Positive kernels for the spin-1 chain with Heisenberg couplings 1/r² and short-range Ising bonds

Each site n ∈ ℤ has a spin Sₙ of length 1 (ħ = 1), and

H = Σₙ Σᵣ J(r) Sₙ·Sₙ₊ᵣ + Σₙ [SᶻₙSᶻₙ₊₁],

with J(r) = 1/r² for every r ≥ 1. Bound the ground-state energy per site, e, with no cut-off on the range.

Bounds are rounded outwards (lower ones down, upper ones up), and each term of a lower bound, such as the self-energy, is rounded down. Gaps and percentages come from the printed numbers.

For a block of ℓ adjacent spins with total spin T, let Q(ℓ) = T² ≥ 0. Summed over positions, it holds each pair at distance r < ℓ with weight 2(ℓ − r), and each Sₙ² with weight ℓ. Since J = 1, 1/4, 1/9, 1/16, 1/25, 1/36, … is convex, the numbers a(ℓ) = [J(ℓ − 1) − 2J(ℓ) + J(ℓ + 1)]/2 are positive: a(4) = 47/3600, a(5) = 37/7200, a(6) ≈ 0.00243, a(7) ≈ 0.00129, …. Per site, the sum of a(ℓ)Q(ℓ) over ℓ ≥ 4 is ½G(0) Sₙ² + Σᵣ G(r) Sₙ·Sₙ₊ᵣ, where G equals J for r ≥ 3 and continues inwards along a straight line, G(2) = 23/144, G(1) = 5/24 and G(0) = 37/144. G is called a positive kernel because this operator is nonnegative.

Taking that operator out of H leaves J − G = 19/24 at r = 1 and 13/144 at r = 2, the short-range terms, and the self-energy −(37/288) Sₙ² = −37/144. Apart from that constant, this is the sum of the translates of

K = (19/48) (S₁·S₂ + S₂·S₃) + (13/144) S₁·S₃ + (1/2) (Sᶻ₁Sᶻ₂ + Sᶻ₂Sᶻ₃),

and so at least K's lowest level per site. The sectors of K begin at −1.426 for total Sᶻ = 0 (7 states), −1.882102 for ±1 (6), −0.179 for ±2 (3) and 271/144 ≈ 1.882 for ±3 (1). So e ≥ −1.8822 − 0.257 = −2.1392.

A matrix-product state of bond dimension 24, with blocks of over 49 spins bounded piecewise by Cauchy–Schwarz, gives e ≤ −2.001. It has ⟨Q(4)⟩ = 2.33, ⟨Q(5)⟩ = 3.62, ⟨Q(6)⟩ = 3.18, ⟨Q(7)⟩ = 4.46 and ⟨Q(12)⟩ = 5.69. Its Σ a(ℓ)⟨Q(ℓ)⟩ over 4 ≤ ℓ ≤ 49 is 0.076, which is 55% of the gap from −2.001 down to −2.1392.

Using only blocks with ℓ ≥ 6 gives G(0), …, G(4) ≈ 0.10111, 0.0889, 0.0767, 0.0644, 0.0522, so J − G ≈ 0.9111, 0.1733, 0.0467, 0.0103. Sharing each remaining term unevenly among its copies on five spins gives

K = 0.12 S₁·S₂ + 0.34 S₂·S₃ + 0.3311 S₃·S₄ + 0.12 S₄·S₅ − 0.04 S₁·S₃ + 0.2533 S₂·S₄ − 0.04 S₃·S₅ + 0.02335 S₁·S₄ + 0.02335 S₂·S₅ + 0.0103 S₁·S₅ − 0.12 Sᶻ₁Sᶻ₂ + 0.62 Sᶻ₂Sᶻ₃ + 0.62 Sᶻ₃Sᶻ₄ − 0.12 Sᶻ₄Sᶻ₅.

The lowest sectors of K begin at −1.908 for total Sᶻ = 0, −1.937202 for ±1, −1.750 for ±2 and −1.655 for ±3. So e ≥ −1.9373 − 0.1012 (self-energy) − 0.0003 (rounding of the couplings) = −2.0388.

Below, couplings that fit in a cluster are bounded by minimizing over density matrices with equal left and right marginals. The longer ones are each set to their least value, −2 J(r), or absorbed in a kernel that equals J at those distances. It is the straight line, or an optimized one that may hold any squares of weighted sums of 25 adjacent spins. A gap is the distance to −2.001 as a fraction of |e| ≈ 2.001.

spins | ΣJ beyond the cluster | bond by bond | gap | straight line | gap | optimized | gap | its time
3 | 0.39 | −2.769 | 38% | −2.113 | 5.6% | −2.093 | 4.6% | 0.1 s
4 | 0.28 | −2.678 | 34% | −2.080 | 3.9% | −2.066 | 3.2% | 0.2 s
5 | 0.22 | −2.433 | 22% | −2.037 | 1.8% | −2.029 | 1.4% | 0.6 s

Altogether −2.029 ≤ e ≤ −2.001. The lower bound comes from the table's optimized entry for five spins, by a separate certificate that is not printed. On five spins the optimized kernel leaves a gap of 0.028, 15 times smaller than the 0.432 from bounding far bonds one by one. The kernels there, and the uncertified means of Sₙ·Sₙ₊ᵣ, are:

r | J | straight-line G | optimized G | mean with the optimized G | in the trial state
0 | – | 0.101 | 0.071 | – | –
1 | 1.0 | 0.089 | 0.061 | −1.287 | −1.272
2 | 0.25 | 0.077 | 0.051 | 0.934 | 0.936
3 | 0.11 | 0.064 | 0.046 | −0.896 | −0.890
4 | 0.063 | 0.052 | 0.044 | 0.915 | 0.869